Handy–Bessis bounds for a linear rotor in the potential 2 cos θ + 4 cos³θ, with M = 0

A linear rigid rotor at an angle θ to a field has H = J² + V, with V = 2 cos θ + 4 cos³θ, in units of its rotational constant. Its angular momentum about the field is M = 0, and J is not truncated. Bound the lowest level of this sector, E₀.

Bounds, including derived ones, are rounded outwards (lower ones down, upper ones up). Widths and widening factors come from the printed numbers.

Let z = cos θ, with a prime for d/dz. The lowest state has no node, so μₜ = ∫zᵗψ dz are the moments of a positive measure. For a test function h, (H − E)h = R with
  R = (z² − 1)h″ + 2zh′ + (4z³ + 2z − E)h.
At E = E₀, ∫Rψ dz = 0. Taking h = zᵗ gives
  4μₜ₊₃ + 2μₜ₊₁ + [t(t + 1) − E]μₜ − t(t − 1)μₜ₋₂ = 0
With μ₀ = 1, in terms of E, μ₁ and μ₂,
  μ₃ = 0.25E − 0.5μ₁
  μ₄ = −0.5μ₁ + 0.25Eμ₁ − 0.5μ₂
  μ₅ = 0.5 − 0.125E + 0.25μ₁ − 1.5μ₂ + 0.25Eμ₂
  μ₆ = (−12E + E² + 52μ₁ − 4Eμ₁ + 4μ₂)/16

Their Hankel matrix must be positive, also when weighted by 1 − z². For instance,
  μ₂μ₄ − μ₃² = (−E² + 4Eμ₁ − 4μ₁² − 8μ₁μ₂ + 4Eμ₁μ₂ − 8μ₂²)/16 ≥ 0
  μ₄μ₆ − μ₅² = (−16 + 8E − E² − 16μ₁ + 28Eμ₁ − 14E²μ₁ + E³μ₁ + 96μ₂ − 16Eμ₂ + 2E²μ₂ − 108μ₁² + 60Eμ₁² − 4E²μ₁² − 64μ₁μ₂ + 4Eμ₁μ₂ − 152μ₂² + 48Eμ₂² − 4E²μ₂²)/64 ≥ 0
Where that fails, some h has R > 0, which the integral above forbids at E₀. At E = −3,
  h = −z³ + z² + 1.3
  h′ = −3z² + 2z
  h″ = −6z + 2
  R = −4z⁶ + 4z⁵ − 2z⁴ − 7.8z³ + 9z² + 8.6z + 1.9
R is positive for −1 < z < 1. As h > 0 too, the local energy E + R/h exceeds E, and E₀ > −3 (Barta).
At E = −2.26,
  h = −z⁵ + 2z⁴ − 2z³ + 3z² − 4.6z + 3.2
  h′ = −5z⁴ + 8z³ − 6z² + 6z − 4.6
  h″ = −20z³ + 24z² − 12z + 6
  R = −4z⁸ + 8z⁷ − 10z⁶ − 16.26z⁵ + 22.12z⁴ + 10.28z³ − 8.42z² − 1.196z + 1.232
R is positive for −1 < z < 1, with minimum 0.042 at z ≈ −0.559. Also h > 0, so E₀ > −2.26.
At E = −1.4,
  h = z³ − z² + 2z − 1
  h′ = 3z² − 2z + 2
  h″ = 6z − 2
  R = 4z⁶ − 4z⁵ + 10z⁴ + 7.4z³ − 3.4z² − 1.2z + 0.6
R is positive for −1 < z < 1, with minimum 0.21 at z ≈ 0.316. Here h changes sign at z ≈ 0.570. Kept only where h < 0, so that hR < 0, the test function is a trial state of energy below E, so E₀ < −1.4.
At E = −2.1,
  h = z⁵ − z⁴ + 1.4z³ − 2.3z² + 3.5z − 2
  h′ = 5z⁴ − 4z³ + 4.2z² − 4.6z + 3.5
  h″ = 20z³ − 12z² + 8.4z − 4.6
  R = 4z⁸ − 4z⁷ + 7.6z⁶ + 20.9z⁵ − 5.3z⁴ − 12.86z³ + 0.37z² + 1.95z + 0.4
R is positive for −1 < z < 1, with minimum 0.098 at z ≈ −0.254. Here h changes sign at z ≈ 0.815, so E₀ < −2.1.
The table has the best bounds found as more moments are used, each with an exactly checked h. Diagonalization guides the search for E. The interval's width is relative to the first excitation energy in this sector, E₁ − E₀ ≈ 4.50.

moments up to | matrix size | E₀ | width | seconds
z⁴ | 3 | [−5.2, 0.1] | 1.2 | 0.02
z⁶ | 4 | [−2.9, −1.6] | 0.29 | 0.03
z⁸ | 5 | [−2.24, −2.120] | 0.027 | 0.03
z¹⁰ | 6 | [−2.1715, −2.1651] | 0.0014 | 0.04
z¹² | 7 | [−2.16807, −2.16780] | 6.0×10⁻⁵ | 0.04
z¹⁴ | 8 | [−2.1679249, −2.1679174] | 1.7×10⁻⁶ | 0.05
z¹⁶ | 9 | [−2.16792093, −2.16792074] | 4.2×10⁻⁸ | 0.07

With moments up to z⁸: leaving out the matrix weighted by 1 − z² widens the interval to [−13.0, −2.120], by a factor of 91.

Perturbation theory about the free rotor multiplies its lowest state by 1 + h₁ + h₂ + …, with
  h₁ = (−6z − z³)/3
  h₂ = (1026z² + 303z⁴ + 20z⁶)/630
Its energy term vanishes at orders 3 and 5. Its partial sums, of the terms as rounded, compare with the best bounds on E₀ as follows.

order | energy term | sum | (sum − nearer bound)/(E₁ − E₀)
0 and 1 | 0 | 0 | 0.48
2 | −114/35 ≈ −3.26 | −3.26 | −0.24
4 | ≈ 2.96 | −0.30 | 0.42
6 | ≈ −6.61 | −6.91 | −1.1

Let E* be the lowest level for M = 1. With test functions (1 − z²)^(1/2) h,
  R = (z² − 1)h″ + 4zh′ + (4z³ + 2z + 2 − E)h
  4μₜ₊₃ + 2μₜ₊₁ + [(t + 1)(t + 2) − E]μₜ − t(t − 1)μₜ₋₂ = 0
  μ₃ = −0.5 + 0.25E − 0.5μ₁
  μ₄ = −1.5μ₁ + 0.25Eμ₁ − 0.5μ₂
  μ₅ = 0.75 − 0.125E + 0.25μ₁ − 3μ₂ + 0.25Eμ₂
At E = 1.27,
  h = −z⁵ + 3z⁴ − 4z³ + 4.5z² − 11z + 13.6
  h′ = −5z⁴ + 12z³ − 12z² + 9z − 11
  h″ = −20z³ + 36z² − 24z + 9
  R = −4z⁸ + 12z⁷ − 18z⁶ − 16.73z⁵ + 34.19z⁴ + 8.48z³ − 9.715z² − 0.83z + 0.928
R is positive for −1 < z < 1, with minimum 0.071 at z ≈ −0.450. Also h > 0, so E* > 1.27.
At E = 1.6,
  h = z³ − z² + 3z − 3.6
  h′ = 3z² − 2z + 3
  h″ = 6z − 2
  R = 4z⁶ − 4z⁵ + 14z⁴ + 2z³ − 4.4z² + 0.56
R is positive for −1 < z < 1, with minimum 0.14 at z ≈ −0.406. Here h < 0, so the local energy E + R/h is below E, and E* < 1.6.
Moments up to z¹⁶ put E* in [1.32167988, 1.32167993], and E* − E₀ in [3.48960062, 3.48960086].